The lowest S° level of three bosons on a centre of charge 16, by a homotopy in the repulsion

Three identical spinless bosons of unit mass and charge −1 move around a fixed charge Z = 16. In the continuum and in atomic units, H = Σᵢ(pᵢ²/2 − 16/rᵢ) + Σᵢ<ⱼ 1/rᵢⱼ. The sector S° has L = 0 and odd parity, with multiplets at E₁ ≤ E₂ ≤ …. Enclose E₁, starting from the fact that E₃ and the levels below it are at least what they would be without repulsion.

Bounds on energies are rounded outwards (lower ones down, upper ones up). Gaps and distances come from the printed numbers.

In lengths 1/Z, H/Z² = H₀ + λV, where H₀ is hydrogenic, V is the repulsion and λ = 1/Z. As V ≥ 0, each level eₖ(λ) rises with λ, so a lower bound proved at one λ holds at all larger ones. Near λ = 0:
k | configuration | eₖ(0) | slope
1 | 94.5% 2p3p4p and 5.5% 2p3d4d | −61/288 ≥ −0.21181 | 0.1716
2 | 94.5% 2p3d4d and 5.5% 2p3p4p | −61/288 ≥ −0.21181 | 0.1996
3 | 96.5% 2p3p5p and 3.5% 2p3d5d | −361/1800 ≥ −0.20056 | 0.1447

Temple's inequality needs a lower bound on e₂ above the trial energy. Here e₂(0) = e₁(0), which is useless at any Z. So we start higher, from ρ = e₃(0), and raise λ, if there's room, until the level beneath has nearly reached ρ. The Lehmann–Goerisch method, in ball arithmetic, then bounds all levels under ρ from below, and the best bound so far on the top one is the next ρ. The trial functions are sums of Gaussians exp(−Σ aᵢⱼ rᵢ·rⱼ) times u·(v × w), with u, v and w linear in the rᵢ, projected on S°.

1. λ = 0.0571, with ρ = −0.20056 ≤ e₃. First order would put e₂ at −0.2004. With 280 Gaussians (73 s) the Ritz values are −0.20222 and −0.20073, and the lower bounds −0.20224 and −0.20092. The top Ritz value is 0.00017 below ρ, and the new bound on e₂ is 0.00019 below that.

So E₂ ≥ −0.20092Z² for every Z ≤ 17.5. The chain has kept 97% of the distance from e₂(0) to e₃(0). With this ρ, one vector of 240 Gaussians, reoptimized for each Z, gives the following, where gaps are relative to the upper bound's rise above e₁(0).
Z | e₁ ≤ | distance below ρ | e₁ ≥ | gap
15 | −0.200666 | −0.000254 | no bound | –
16 | −0.201344 | 0.000424 | −0.201350 | 0.057%
17 | −0.201945 | 0.001025 | −0.201948 | 0.030%

For Z = 16, multiplying by 256 gives −51.54560 ≤ E₁ ≤ −51.54406 and E₂ − E₁ ≥ 0.10. The bare e₂(0) would have been 0.010 too low. No such chain can start above H₀'s continuum, which is no higher than −13/72 in this sector. To first order e₁ gets there at Z = 5.5.